The anatomy of a DQG certificate for the 1-borylvinyl radical (H₂BCCH₂), (9e, 10o)

The model geometry is C2, with these bond lengths in Å: C1–C2 1.30; B–C2 1.49; C1–H1, C1–H2 1.09; B–H3, B–H4 1.20. Angles: C1–C2–B 180°, H1–C1–C2 122°, H3–B–C2 120°. Dihedrals: H1–C1–B–H3 −81°, H2–C1–B–H3 99°. H is the Coulomb Hamiltonian of 9 electrons in the 10 natural orbitals of a ²B CASSCF/cc-pVDZ solution, with 6 inner orbitals (5 a, 1 b) kept full. This finite model is defined by its integrals in double precision, and its lower bounds say nothing about the continuum.

Orbitals (C2 labels; main atomic weights; outer means beyond the valence shells):
1 (a): σ(C1–C2); C1 2s 44%, C2 2p 27%
2 (a): σ(C–C, C–H); C1 2p 50%, H1/H2 1s 28%
3 (b): σ(C–H); C1 2p 55%, H1/H2 1s 38%
4 (b): π(C1–C2); C1 2p 52%, C2 2p 46%
5 (b): π(B–C2); C2 2p 67%, B 2p 23%
6 (b): π*(C1–C2); C2 2p 50%, C1 2p 47%
7 (a): σ*(C–H); H1/H2 1s 51%, C1 2s 38%
8 (b): σ*(C–H); H1/H2 1s 53%, C1 2p 42%
9 (a): σ*(C1–C2); C1 2p 36%, C2 2s 31%, C2 2p 17%
10 (b): outer

The determinant Φ with occupations |2222100000⟩ and unpaired spins up lies at −102.6638 hartree. E is H's lowest doublet eigenvalue, in millihartree (mEh) from there, and −E will be called the correlation energy. Which spin and symmetry blocks of the D, Q and G conditions carry the lower bound, and which squares hold its slack?

Energy bounds are rounded outwards (lower ones down, upper ones up). The gaps and percentages that follow come from the printed numbers, except the channels' shares in Φ and Ψ, which are rounded to add up to 100%.

⟨H⟩ is linear in the one- and two-electron density matrices (the moments), so its minimum under conditions that every state obeys is a lower bound, here certified in interval arithmetic. The minimizing moments are called the optimum. With annihilators a, occupations n = a†a and their total N, ⟨B†B⟩ ≥ 0 for any linear combination B of monomials aa (D), a†a† (Q) or a†a (G). The moments are averaged over the doublet (Φ's and Ψ's below, too), and obey the sum rules ⟨S²⟩ = 3/4 and ⟨X(N − 9)⟩ = 0 for X = 1 or a†a. So the 9 electrons form 12 singlet and 24 triplet pairs, and the 11 holes 35/2 and 75/2. The singlet operators are P(p,q) = (a_p↑a_q↓ + a_q↑a_p↓)/√2, P(p,p) = a_p↑a_p↓ and C(p,q) = (a†_p↑a_q↑ + a†_p↓a_q↓)/√2, and the triplets are represented by R(p,q) = a_p↑a_q↑ and M(p,q) = a†_p↑a_q↓. Each condition thus splits into a singlet and a triplet channel, which are matrices with a row for each operator.

Full CI (13,880 ²B functions) gives a state Ψ with the leading weights |2222100000⟩ 0.929, |2220120000⟩ 0.023, |2121110010⟩ 0.0046, |2112101100⟩ 0.0039, |2202100200⟩ 0.0033, |2221110000⟩ 0.0033 and occupations 1.983, 1.975, 1.972, 1.931, 1.002, 0.069, 0.022, 0.020, 0.019, 0.006. Ψ proves E ≤ −113.8 and is numerically exact, so a lower bound's gap to that is its own slack. DQG gives E ≥ −146.9 in 3.0 s, a gap of 33.1 mEh, or 29% of the correlation energy.

The multipliers found write H − L = Σ w B†B, with L the bound and w ≥ 0 in mEh, up to the sum rules and the spin average. So in Φ the squares add up to −L = 146.9 mEh. These are the largest, with the leading terms of each normalized B (all such details are uncertified).
block | terms of B that annihilate Φ | its other terms | w | ⟨B†B⟩ in Φ | product
G singlet A | 0.45 C(2,9) − 0.38 C(4,6) + 0.35 C(1,9) + … | −0.24 C(5,5) − 0.15 C(6,4) + 0.12 C(3,3) + 0.09 C(2,2) − 0.09 C(4,4) + … | 1498 | 0.042 | 62.9
G singlet A | 0.54 C(3,8) + 0.38 C(2,7) + 0.36 C(1,2) + … | −0.16 C(3,3) + 0.15 C(1,1) + 0.08 C(8,3) + 0.07 C(4,4) − 0.06 C(2,2) + … | 925 | 0.013 | 12.0
G triplet A | 0.41 M(3,8) + 0.37 M(2,9) + 0.35 M(1,9) + … | 0.07 M(6,4) − 0.06 M(8,3) + 0.05 M(5,5) − 0.04 M(9,2) − 0.04 M(7,2) + … | 545 | 0.014 | 7.63
Q singlet A | 0.58 P†(2,2) + 0.55 P†(3,3) + 0.51 P†(1,1) + … | 0.07 P†(8,8) + 0.06 P†(6,6) + 0.06 P†(7,7) + 0.05 P†(10,10) + 0.05 P†(5,10) + … | 373 | 0.020 | 7.46
That is 61% of the sum.

In Ψ they add up to the gap, and the bound would be exact if every B annihilated Ψ. These are the largest there.
block | terms of B that annihilate Φ | its other terms | w | ⟨B†B⟩ in Ψ | product
G singlet B | 0.54 C(1,6) − 0.43 C(1,4) − 0.39 C(4,9) + … | 0.05 C(7,4) + 0.05 C(6,1) − 0.04 C(6,2) − 0.03 C(9,4) | 473 | 0.0039 | 1.84
G singlet A | 0.45 C(2,9) − 0.38 C(4,6) + 0.35 C(1,9) + … | −0.24 C(5,5) − 0.15 C(6,4) + 0.12 C(3,3) + 0.09 C(2,2) − 0.09 C(4,4) + … | 1498 | 0.0012 | 1.80
G singlet B | 0.40 C(7,8) + 0.37 C(2,10) − 0.37 C(1,3) + … | 0.04 C(5,2) − 0.04 C(7,3) + 0.03 C(10,2) − 0.02 C(9,5) − 0.02 C(8,2) + … | 890 | 0.0018 | 1.60
G singlet A | 0.54 C(3,8) + 0.38 C(2,7) + 0.36 C(1,2) + … | −0.16 C(3,3) + 0.15 C(1,1) + 0.08 C(8,3) + 0.07 C(4,4) − 0.06 C(2,2) + … | 925 | 0.0016 | 1.48
That is 20% of the sum.

Each channel's share of those two sums, over all its squares before rounding, and the bound without it:
channel | rows | in Φ | in Ψ | E ≥ without it | factor on the gap
D singlet | 55 | 8% | 10% | −156.5 | ×1.29
D triplet | 45 | < 1% | 9% | −150.7 | ×1.11
Q singlet | 55 | 10% | 8% | −154.3 | ×1.22
Q triplet | 45 | < 1% | 1% | −146.9 | ×1.00
G singlet | 100 | 67% | 52% | −938 | ×24.9
G triplet | 100 | 15% | 20% | −164.8 | ×1.54

Without the G singlet, the optimum violates G, for example on orbitals 2 [σ(C–C, C–H)], 4 [π(C1–C2)], 6 [π*(C1–C2)] and 9 [σ*(C1–C2)]. Take B₁ = a†₆↑a₄↑, B₂ = a†₄↓a₆↓ and B₃ = a†₂↑a₉↑.
rounded mean of | Ψ | optimum
B₁†B₁ = n₄↑(1−n₆↑) = n₄↑ − n₄↑n₆↑ | 0.962 | 0.789
B₂†B₂ = (1−n₄↓)n₆↓ = n₆↓ − n₄↓n₆↓ | 0.032 | 0.173
B₃†B₃ = (1−n₂↑)n₉↑ = n₉↑ − n₂↑n₉↑ | 0.005 | 0.102
B₁†B₂ = a†₄↑a₆↑a†₄↓a₆↓ = a†₄↑a†₄↓a₆↓a₆↑ | −0.151 | −0.364
B₁†B₃ = a†₄↑a₆↑a†₂↑a₉↑ = −a†₂↑a†₄↑a₉↑a₆↑ | 0.026 | 0.253
B₂†B₃ = a†₆↓a₄↓a†₂↑a₉↑ = −a†₂↑a†₆↓a₉↑a₄↓ | −0.006 | 0.021
For B = B₁ + B₂ − B₃, the last column gives ⟨B†B⟩ = 0.789 + 0.173 + 0.102 − 2×0.364 − 2×0.253 − 2×0.021 = −0.212, against 0.657 in Ψ.

Without the G triplet, the optimum violates G, for example on orbitals 2 [σ(C–C, C–H)] and 3 [σ(C–H)]. Take B₁ = a†₂↑a₂↓ and B₂ = a†₃↑a₃↓.
rounded mean of | Ψ | optimum
B₁†B₁ = (1−n₂↑)n₂↓ = n₂↓ − n₂↑n₂↓ | 0.0080 | 0.0015
B₂†B₂ = (1−n₃↑)n₃↓ = n₃↓ − n₃↑n₃↓ | 0.0077 | 0.0003
B₁†B₂ = a†₂↓a₂↑a†₃↑a₃↓ = a†₂↓a†₃↑a₃↓a₂↑ | −0.0023 | −0.0044
In the last column the cross term's size exceeds the Cauchy–Schwarz limit √(0.0015×0.0003) = 0.0007. For B = B₁ + B₂, ⟨B†B⟩ = 0.0015 + 0.0003 − 2×0.0044 = −0.0070, against 0.0111 in Ψ.

Without the D singlet, the optimum violates D, for example on orbitals 5 [π(B–C2)] and 10 [outer]. Take B₁ = a₅↓a₅↑ and B₂ = a₁₀↓a₁₀↑.
rounded mean of | Ψ | optimum
B₁†B₁ = n₅↑n₅↓ | 0.004 | 0.016
B₂†B₂ = n₁₀↑n₁₀↓ | 0.001 | 0.002
B₁†B₂ = a†₅↑a†₅↓a₁₀↓a₁₀↑ | 0.000 | −0.044
In the last column the cross term's size exceeds the Cauchy–Schwarz limit √(0.016×0.002) = 0.006. For B = B₁ + B₂, ⟨B†B⟩ = 0.016 + 0.002 − 2×0.044 = −0.070, against 0.005 in Ψ.

Without the Q singlet, the optimum violates Q, for example on orbitals 4 [π(C1–C2)] and 5 [π(B–C2)]. Take B₁ = a†₄↑a†₄↓ and B₂ = a†₅↑a†₅↓.
rounded mean of | Ψ | optimum
B₁†B₁ = (1−n₄↑)(1−n₄↓) = 1 − n₄↑ − n₄↓ + n₄↑n₄↓ | 0.025 | 0.009
B₂†B₂ = (1−n₅↑)(1−n₅↓) = 1 − n₅↑ − n₅↓ + n₅↑n₅↓ | 0.002 | −0.013
B₁†B₂ = a₄↓a₄↑a†₅↑a†₅↓ = a†₅↑a†₅↓a₄↓a₄↑ | 0.000 | −0.054
The last column's −0.013 for B₂ is already impossible, and the cross term makes it worse. For B = B₁ + B₂, ⟨B†B⟩ = 0.009 − 0.013 − 2×0.054 = −0.112, against 0.027 in Ψ.

Without the D triplet, the optimum violates D, for example on orbitals 5 [π(B–C2)] and 10 [outer]. For B = a₁₀↑a₅↑, B†B = n₅↑n₁₀↑ has the mean 0.001 in Ψ, but −0.002 in that optimum.

Dropping a single symmetry block of G gives these lower bounds, and factors on the gap.
symmetry | rows | singlet | triplet
A | 52 | −895 (×23.6) | −162.2 (×1.46)
B | 48 | −175.2 (×1.85) | −149.0 (×1.06)